Two proposed lower bounds for one electron and charges 3 and 3/4 at R = 0.6

In atomic units and in the continuum, h = −∇²/2 − 3/r₁ − 3/(4r₂), with the centres fixed 0.6 apart. E is its lowest level.
Test these claims.
(a) The 1s orbital of the first centre is that atom's exact ground state, so perturbing it to first order gives E ≥ −9/2 − (3/4)·(1 − 2.8·e^(−3.6))/0.6.
(b) By Teller's theorem the total energy, with the repulsion (9/4)/0.6, is at least that of the separated parts, so E ≥ −9/2 − (9/4)/0.6.

Final and intermediate bounds are rounded outwards (lower ones down, upper ones up) unless marked otherwise, with their coefficients and those of P rounded in the safe direction. The gap comes from the printed bounds.

1. A bound that holds. Put ξ = (r₁ + r₂)/0.6, η = (r₂ − r₁)/0.6, x = (1 − η)/2 and ψ = (ξ + c)^σ·e^(βη − pξ)P(x), with σ = 2.25/(2p) − 1. Then hψ/ψ + 2p²/0.6² = (GP/P − f)/(2r₁r₂), where y = 1/(ξ + c),
f = σ[2pc + σ + 1 − 2(p(c² − 1) + cσ)y + (σ − 1)(c² − 1)y²] and GP = x(1 − x)(4(p² − β²)P + 4βP′ − P″) + (1 − 2x)((2β − 1.35)P − P′).
By Barta's inequality, P > 0 and GP ≥ P·max f prove that h is at least −2p²/R², with R the distance between the centres. P comes from the power series, and a polynomial is nonnegative on [0, 1] if its coefficients' running sums are.
At p = 1.03, σ = 2.25/2.06 − 1 ≈ 0.092233, and c = 1 gives f ≤ 0.291 − 0.017y ≤ 0.291 for 0 < y ≤ 1/2.
With β = 0.6, P = 1 − 0.45x + 0.33x² has GP − 0.291P = 0.009 + 0.00205x + 0.29825x² + 0.701808x³ − 0.925188x⁴, with running sums 0.009, 0.01105, 0.3093, 1.011108, 0.08592.
So E ≥ −2·1.03²/0.6² ≥ −5.894.

2. A trial state. Take e^(−0.98ξ)Y with Y = 1 + 0.8η + 0.4η². The volume element is (ξ² − η²)dξ dη. So for charges Z₁ and Z₂ and a decay rate w in ξ, ⟨h⟩ = 2⟨w²(ξ² − 1) + (1 − η²)Y′²/Y² − R(Z₁ + Z₂)ξ − R(Z₁ − Z₂)η⟩/(R²⟨ξ² − η²⟩), with separate averages over ξ and η. The weight e^(−1.96ξ) on ξ > 1 gives ⟨ξ⟩ = 74/49 and ⟨ξ²⟩ = 6101/2401. Also
Y² = 1 + 1.6η + 1.44η² + 0.64η³ + 0.16η⁴ and (1 − η²)Y′² = 0.64 + 1.28η − 1.28η³ − 0.64η⁴.
The weight Y² has mean 1.512 on |η| < 1, and gives ⟨η⟩ = 248/567, ⟨η²⟩ = 1691/3969 and ⟨(1 − η²)Y′²/Y²⟩ = 64/189. So
⟨h⟩ ≈ 2(0.98²·1.541 + 0.33862 − 2.25·1.5102 − 1.35·0.43739)/(0.6²(2.5410 − 0.42605)), and ⟨h⟩ ≤ −5.699.

3. The claims.
(a) comes to −5.655 (rounded down), and is false: the trial state lies at least 0.044 below it. E is concave in the second charge, so its tangent is an upper bound.
(b) comes to −8.25. That's true, as E ≥ −5.894, but the argument fails. Teller's theorem is about the Thomas–Fermi functional, not the Schrödinger equation.

Result: −5.894 ≤ E ≤ −5.699. The gap is 3.4% of the trial state's total binding, 5.699.